A triangle in the magnetic field B = 6

The vertices are (0, 0), (3, 0) and (1, 2). Bound the lowest eigenvalue λ₁ of the continuum (−i∇ − A)², with curl A = B and hard walls.

Bounds, including that on |A|, are rounded outwards (lower ones down, upper ones up). Percentages come from the printed bounds.

The flux is 6×3/2π = 2.86 quanta. Take A = B(−0.6y + 0.5, 0.4x − 0.6).

corner | A/B | squared
(0, 0) | (0.5, −0.6) | 0.61
(3, 0) | (0.5, 0.6) | 0.61
(1, 2) | (−0.7, −0.2) | 0.53

So |A| ≤ 0.782B, and by the triangle inequality no √λₙ moves faster than 0.782 per unit of B. If the bound so carried for level n exceeds Ritz value n − 1, Lehmann–Goerisch restores tight lower bounds below n. Each step thus spends at least one level. At B = 0, where Lehmann–Goerisch starts the chain from Liu's bound on a higher level, 7.8229 ≤ λ₁ ≤ 7.8230. Each row carries one bound to the next field, checks it against the Ritz value below it, and encloses λ₁ there.

at the old B | new B | carried bound | Ritz | λ₁
λ₂₆ ≥ 136.6 | 0.2 | (√136.6 − 0.1564)² ≥ 132.9 | λ₂₅ ≤ 130.5 | 7.824 to 7.825
λ₂₅ ≥ 129.2 | 0.3 | (√129.2 − 0.0782)² ≥ 127.4 | λ₂₄ ≤ 124.9 | 7.826 to 7.827
λ₂₄ ≥ 123.8 | 0.35 | (√123.8 − 0.0391)² ≥ 122.9 | λ₂₃ ≤ 120.1 | 7.827 to 7.828
λ₂₁ ≥ 115.2 | 0.6 | (√115.2 − 0.1955)² ≥ 111.0 | λ₂₀ ≤ 109.6 | 7.837 to 7.838
λ₂₀ ≥ 108.4 | 0.8 | (√108.4 − 0.1564)² ≥ 105.1 | λ₁₉ ≤ 103.6 | 7.848 to 7.849
λ₁₉ ≥ 102.8 | 0.95 | (√102.8 − 0.1173)² ≥ 100.4 | λ₁₈ ≤ 99.33 | 7.859 to 7.860
λ₁₈ ≥ 98.68 | 1.35 | (√98.68 − 0.3128)² ≥ 92.56 | λ₁₇ ≤ 91.83 | 7.896 to 7.897
λ₁₇ ≥ 91.25 | 1.55 | (√91.25 − 0.1564)² ≥ 88.28 | λ₁₆ ≤ 87.77 | 7.919 to 7.920
λ₁₆ ≥ 86.97 | 1.75 | (√86.97 − 0.1564)² ≥ 84.07 | λ₁₅ ≤ 83.24 | 7.945 to 7.946
λ₁₅ ≥ 82.91 | 1.9 | (√82.91 − 0.1173)² ≥ 80.78 | λ₁₄ ≤ 80.02 | 7.967 to 7.968
λ₁₄ ≥ 79.82 | 2.15 | (√79.82 − 0.1955)² ≥ 76.36 | λ₁₃ ≤ 75.87 | 8.008 to 8.009
λ₁₃ ≥ 75.55 | 2.65 | (√75.55 − 0.391)² ≥ 68.90 | λ₁₂ ≤ 68.63 | 8.103 to 8.104
λ₁₂ ≥ 68.08 | 3 | (√68.08 − 0.2737)² ≥ 63.63 | λ₁₁ ≤ 63.38 | 8.182 to 8.183
λ₁₁ ≥ 63.17 | 3.3 | (√63.17 − 0.2346)² ≥ 59.49 | λ₁₀ ≤ 58.70 | 8.257 to 8.258
λ₁₀ ≥ 58.63 | 3.65 | (√58.63 − 0.2737)² ≥ 54.51 | λ₉ ≤ 54.15 | 8.353 to 8.354
λ₉ ≥ 54.08 | 4.15 | (√54.08 − 0.391)² ≥ 48.48 | λ₈ ≤ 48.16 | 8.506 to 8.507
λ₈ ≥ 48.09 | 4.45 | (√48.09 − 0.2346)² ≥ 44.89 | λ₇ ≤ 44.70 | 8.607 to 8.608
λ₇ ≥ 44.64 | 5.1 | (√44.64 − 0.5083)² ≥ 38.10 | λ₆ ≤ 37.91 | 8.848 to 8.849
λ₆ ≥ 37.86 | 5.7 | (√37.86 − 0.4692)² ≥ 32.30 | λ₅ ≤ 31.80 | 9.098 to 9.099
λ₅ ≥ 31.78 | 6 | (√31.78 − 0.2346)² ≥ 29.18 | λ₄ ≤ 28.42 | 9.23216 to 9.23217

After 20 steps with 651 quintic functions (5.7 s), 9.23216 ≤ λ₁ ≤ 9.23217, a width of 0.00071% of the magnetic shift, which is about 9.23217 − 7.8229 = 1.40927. Also 15.13 ≤ λ₂ ≤ 15.14 and 21.27 ≤ λ₃ ≤ 21.28. The Landau bound λ₁ ≥ B reaches 65% of λ₁, and the diamagnetic bound, which is the field-free 7.8229, reaches 85%. Uncertified, the field-free state has the position covariance C ≈ [0.104, −0.0084; −0.0084, 0.0781], so its shift B² det C/tr C ≈ 1.59 in the best linear gauge is 1.13 times the true one.